Three protons and three neutrons in the 0f7/2 shell with a delta force: bounds on the lowest I = 1, T = 0 level

Three protons and three neutrons occupy one j = 7/2 orbit, a finite basis of 16 states, as in the simplest model of ⁴⁶V on a ⁴⁰Ca core. In MeV,
H = −2 n₀ − 2.1 n₁ − 0.48 n₂ − 0.99 n₃ − 0.23 n₄ − 0.94 n₅ − 0.12 n₆ − 1.63 n₇,
where n_J counts the pairs of angular momentum J = 0, …, 7 (isospin 1 for even J, 0 for odd). The pair energies are those of an attractive contact force whose spin-triplet strength is 2 times its singlet strength, scaled and rounded. Bound E, the lowest of the seven levels with total spin I = 1 and isospin T = 0.

Bounds are rounded outwards (lower ones down, upper ones up), and the certificate's collected terms down. Gaps and percentages come from the printed numbers.

⟨H⟩ depends only on the mean n_J ≥ 0, so minimizing it under any conditions that every state obeys bounds E from below. There are 6·5/2 = 15 pairs, so E ≥ 15·(−2.1) = −31.5. Written as a sum over pairs, T² fixes Y = n₀ + n₂ + n₄ + n₆ at T(T + 1)/2 + 3·6·4/8 = 9. Likewise I² fixes X = 2 n₁ + 6 n₂ + 12 n₃ + 20 n₄ + 30 n₅ + 42 n₆ + 56 n₇ at I(I + 1) + 6·4·j(j + 1) = 2 + 378 = 380. These sum rules give −25.82, at n₀ = 167/21, n₆ = 22/21 and n₇ = 6.

The square of the rank-k multipole operator (k = 2, …, 7) can't be negative. Recoupled into pairs, it is G_k = 6 + 2 Σ R_k(J) n_J ≥ 0, with R_k(J) = −8(−1)^J{7/2 7/2 J; 7/2 7/2 k} (a 6j symbol). The isovector one (k ≥ 1) is G′_k = 18 + 2 (Σ_(J even) − 3 Σ_(J odd)) R_k(J) n_J ≥ 0. The SO(5) quasi-spin Casimir gives n₀ = [(6 − v)(16 − v)/4 + t(t + 1)]/8 at seniority v and reduced isospin t. State counting allows (v, t) = (2, 0), (4, 1) and (6, 0), with n₀ = 7/4, 1 and 0, so n₀ ≤ 7/4.

Of these 14 inequalities the minimum violates six. Each step imposes the violated one that raises the bound most. Only the closest runners-up are named, and bounds come from the unrounded minima.
1. Imposing n₀ ≤ 7/4 gives E ≥ −16.76, at n₀ = 7/4, n₂ = 521/72, n₆ = 1/72 and n₇ = 6. In its place, G₇ (which was −9.9) would give −21.13, G₅ (which was −10) would give −21.36 and G₃ (which was −8.4) would give −21.77.
2. G′₁ = 18 − (126 n₀ − 354 n₁ + 102 n₂ − 234 n₃ + 46 n₄ − 18 n₅ − 42 n₆ + 294 n₇)/63 is −25.2 there. Imposing G′₁ ≥ 0 gives E ≥ −16.63, at n₀ = 7/4, n₁ ≈ 1.84, n₂ = 215/48, n₆ = 133/48 and n₇ ≈ 4.16. In its place, G₇ (which was −4.3) would give −16.66.
3. G₃ = 6 − (462 n₀ + 286 n₁ + 22 n₂ − 186 n₃ − 202 n₄ + 6 n₅ + 238 n₆ − 98 n₇)/231 is −1.29 there. Imposing G₃ ≥ 0 gives E ≥ −16.52, at n₀ = 7/4, n₁ ≈ 1.84, n₂ ≈ 3.89, n₄ ≈ 0.968, n₆ ≈ 2.39 and n₇ ≈ 4.16.
Now all 14 hold. For a certificate, subtract the conditions with rounded multipliers, collect terms, and give all 15 pairs the lowest coefficient:
H ≥ H − 1.29 (7/4 − n₀) − 0.02354 G′₁ − 0.0825 G₃ − 1.654 (Y − 9) − 0.01065 (X − 380)
≥ 15.7567 − 2.1520 n₀ − 2.1515 n₁ − 2.1520 n₂ − 1.2717 n₃ − 2.1520 n₄ − 1.2641 n₅ − 2.1520 n₆ − 2.1516 n₇
≥ 15.7567 − 15·2.1520 ≥ −16.53. The unrounded certificate, which isn't printed, proves the stronger −16.52.
Leaving out one group at a time, the linear program falls to −17.72 without seniority, to −16.65 without the G′_k and to −16.63 without the odd-rank G_k, and can spare the even-rank G_k.

Trial states in this sector bound E from above. One of greatest G₂, with n_J ≈ 0.70, 1.21, 3.96, 1.19, 1.29, 0.61, 3.05, 2.98, gives E ≤ −13.12. The best I = 1, T = 0 vector in 250 determinants (20 ms), with n_J ≈ 1.49, 1.54, 1.94, 0.93, 2.23, 1.11, 3.35, 2.43, gives E ≤ −13.96. The best vector's excess of 2.57 MeV over −16.53 comes from the certificate's terms (multiplier times value in the unrounded state), led by 0.8879·1.11 for n₅ (38%), 0.8803·0.925 for n₃ (32%), 1.29·0.265 for (7/4 − n₀) (13%), 0.02354·13.6 for G′₁ (12%) and 0.0825·1.18 for G₃ (4%). The other 1% is rounding and smaller terms.

For O of the form a†a†a† (T1) or a†a†a (T2), the three-body terms of O†O + OO† ≥ 0 cancel, which leaves 37 matrix conditions on the n_J, of size ≤ 8. Step 3 violates 17, above all T2 at rank 1/2 and isospin 1/2. That one implies −90 n₀ − 94 n₁ + 6 n₂ + 157 n₃ + 123 n₄ − 14 n₅ − 64 n₆ + 50 n₇ ≥ 0, where step 3 has −133, and this cut alone gives −16.42. With all 37, a minimum (uncertified) has n_J ≈ 1.75, 1.66, 2.61, 0.28, 2.14, 0.69, 2.50, 3.38.
conditions | E ≥ | gap | time
sum rules | −25.82 | 351% | <1 ms
linear program | −16.52 | 76% | 2 ms
+ T1 | −16.17 | 65% | 30 ms
+ T2 | −15.45 | 44% | 70 ms
Gaps to the upper bound are shares of the 3.38 MeV of binding below −10.58, the mean energy of all T = 0 states. So −15.45 ≤ E ≤ −13.96 MeV, with the lower bound from the T2 row, whose own certificate isn't printed.

Nearby spins have these numbers of levels, two lower bounds and upper bound.
I | levels | linear program | + T1, T2 | E ≤
1 | 7 | −16.52 | −15.45 | −13.96
2 | 4 | −15.50 | −14.39 | −12.72
3 | 12 | −16.42 | −15.32 | −13.67
4 | 8 | −15.36 | −14.21 | −12.71
5 | 12 | −16.23 | −15.07 | −13.61
6 | 9 | −15.13 | −13.92 | −13.13
7 | 11 | −15.95 | −14.65 | −13.67
8 | 6 | −14.81 | −13.54 | −12.39
The lowest T = 0 level lies at or below −13.96. Run on all 14 possible spins, listed or not, the linear program leaves I ≤ 11 for it, the least bound among the rest being −12.35 at I = 12. Adding T1 and T2 leaves I = 1, 2, 3, 4, 5 or 7, the least bound among the rest being −13.92 at I = 6.